Building a superpotential for a rounded cone, one function at a time

In the continuum in three dimensions, H = −∇² + V(r) (ħ = 1, mass ½), with V(r) = 25√(1 + r²). Bound the lowest level E with ℓ = 0 and with ℓ = 1 by factorizing H. Errors are relative to the kinetic energy.

Bounds are rounded outwards (lower ones down, upper ones up). Errors come from the printed numbers, unless stated otherwise.

For ℓ = 0 and any φ(r), let A = d/dr − 1/r + φ. On reduced radial functions H = A†A + L, where L = V + φ′ + 2φ/r − φ², so E ≥ inf L (Barta), as A†A ≥ 0. If the solution of Au = 0 has a finite norm and energy, it gives the upper bound ⟨L⟩. Maximizing inf L is a convex problem. Of 32 candidate terms, each step adds the one that does best and can be rounded and proved in interval arithmetic, with near ties going to the shorter formula. A few of the others, picked by rank, are compared with it, using unrounded and uncertified optima. The tables give each step's bounds, L at a few radii, and the time to round and prove the lower bound. Errors are measured from the middle of the node count's interval.

1. Alone, r/√(4 + r²) leaves an error of 2.1%. Using r/(4 + r²) instead would make it 4.4 times as large, and using r e^(−0.25r²) instead would make it 5.1 times as large. With φ = 6.6r/√(4 + r²), L = 25√(1 + r²) + 19.8/√(4 + r²) − 43.56r²/(4 + r²) − 6.6r²/(4 + r²)^(3/2) ≥ 34.766, tightest at r ≈ 0.71. Here u = r exp(−6.6√(4 + r²)).
2. Adding r e^(−0.25r²) removes 84% of the error. That gain would be 85% as large with r/(4 + r²), under 1% with e^(−r) and under 1% with a constant. With φ = 8.1r/√(4 + r²) − 0.767r e^(−0.25r²), L = 25√(1 + r²) + 24.3/√(4 + r²) − 65.61r²/(4 + r²) − 8.1r²/(4 + r²)^(3/2) − 2.301e^(−0.25r²) + 0.3835r²e^(−0.25r²) + 12.4254r²e^(−0.25r²)/√(4 + r²) − 0.588289r²e^(−0.5r²) ≥ 34.847, tightest at r ≈ 0 and 0.88. Here u = r exp(−8.1√(4 + r²) − 1.534e^(−0.25r²)).
3. Adding r/√(1 + r²) removes 99% of the error. That gain would be 98% as large with r/(1 + r²), 56% with a constant and 35% with 1/r. With φ = 8.425r/√(4 + r²) − 1.0986r e^(−0.25r²) + 0.17349r/√(1 + r²), φ′ = 33.7/(4 + r²)^(3/2) + 0.5493(r² − 2)e^(−0.25r²) + 0.17349/(1 + r²)^(3/2) and L ≥ 34.86216, tightest at r ≈ 0.13, 0.70 and 1.3.

A validated node count gives 34.86228182 < E < 34.86228184, with a kinetic energy near 4.63.
step | lower | error | upper | error | L(0.1) | L(0.36) | L(0.61) | L(0.93) | L(1) | time
1 | 34.766 | 2.1% | 34.8662 | 0.085% | 34.895 | 34.845 | 34.778 | 34.841 | 34.908 | 20 ms
2 | 34.847 | 0.33% | 34.862372 | 0.0019% | 34.850 | 34.861 | 34.858 | 34.849 | 34.854 | 50 ms
3 | 34.86216 | 0.0026% | 34.86228199 | 3.5×10⁻⁶% | 34.86217 | 34.86220 | 34.86218 | 34.86235 | 34.86245 | 0.1 s

Refitting without one term multiplies the final unrounded error by 2700 (r/√(4 + r²)), 390 (r e^(−0.25r²)) and 120 (r/√(1 + r²)). At step 3 the dual optimum (uncertified), the lowest-energy distribution that these terms can't rule out, puts probabilities 0.204, 0.728 and 0.068 at r ≈ 0.0570, 0.705 and 1.35. Its ⟨r⟩ ≈ 0.617 and ⟨V⟩ ≈ 30.2 compare with the true 0.641 and 30.2.

For ℓ = 1, L = V + φ′ + 4φ/r − φ².

1. Alone, r/√(4 + r²) leaves an error of 2.6%. Using r/(4 + r²) instead would make it 3.7 times as large, and using r e^(−0.25r²) instead would make it 4.8 times as large. With φ = 6.5r/√(4 + r²), L = 25√(1 + r²) + 32.5/√(4 + r²) − 42.25r²/(4 + r²) − 6.5r²/(4 + r²)^(3/2) ≥ 40.83, tightest at r ≈ 0.91. Here u = r² exp(−6.5√(4 + r²)).
2. Adding r e^(−0.25r²) removes 88% of the error. That gain would be 82% as large with r/(4 + r²). With φ = 8.2r/√(4 + r²) − 0.9r e^(−0.25r²), L = 25√(1 + r²) + 41/√(4 + r²) − 67.24r²/(4 + r²) − 8.2r²/(4 + r²)^(3/2) − 4.5e^(−0.25r²) + 0.45r²e^(−0.25r²) + 14.76r²e^(−0.25r²)/√(4 + r²) − 0.81r²e^(−0.5r²) ≥ 41, tightest at r ≈ 0 and 1.1. Here u = r² exp(−8.2√(4 + r²) − 1.8e^(−0.25r²)).
3. Adding r/√(1 + r²) removes 98% of the error. That gain would be 99% as large with r/(1 + r²). With φ = 8.323r/√(4 + r²) − 1.106r e^(−0.25r²) + 0.14882r/√(1 + r²), φ′ = 33.292/(4 + r²)^(3/2) + 0.553(r² − 2)e^(−0.25r²) + 0.14882/(1 + r²)^(3/2) and L ≥ 41.02157, tightest at r ≈ 0, 0.84 and 1.4.

A validated node count gives 41.02210233 < E < 41.02210234, with a kinetic energy near 7.37.
step | lower | error | upper | error | L(0.3) | L(0.57) | L(0.85) | L(1.2) | L(2) | time
1 | 40.83 | 2.6% | 41.033 | 0.15% | 41.17 | 41.00 | 40.84 | 41.06 | 45.12 | 10 ms
2 | 41 | 0.30% | 41.022167 | 0.00088% | 41.017 | 41.032 | 41.017 | 41.003 | 41.575 | 30 ms
3 | 41.02157 | 0.0072% | 41.0221038 | 0.000020% | 41.02197 | 41.02200 | 41.02160 | 41.02200 | 41.1145 | 0.1 s

These factorizations alone put the excitation energy between 6.15928 and 6.15995.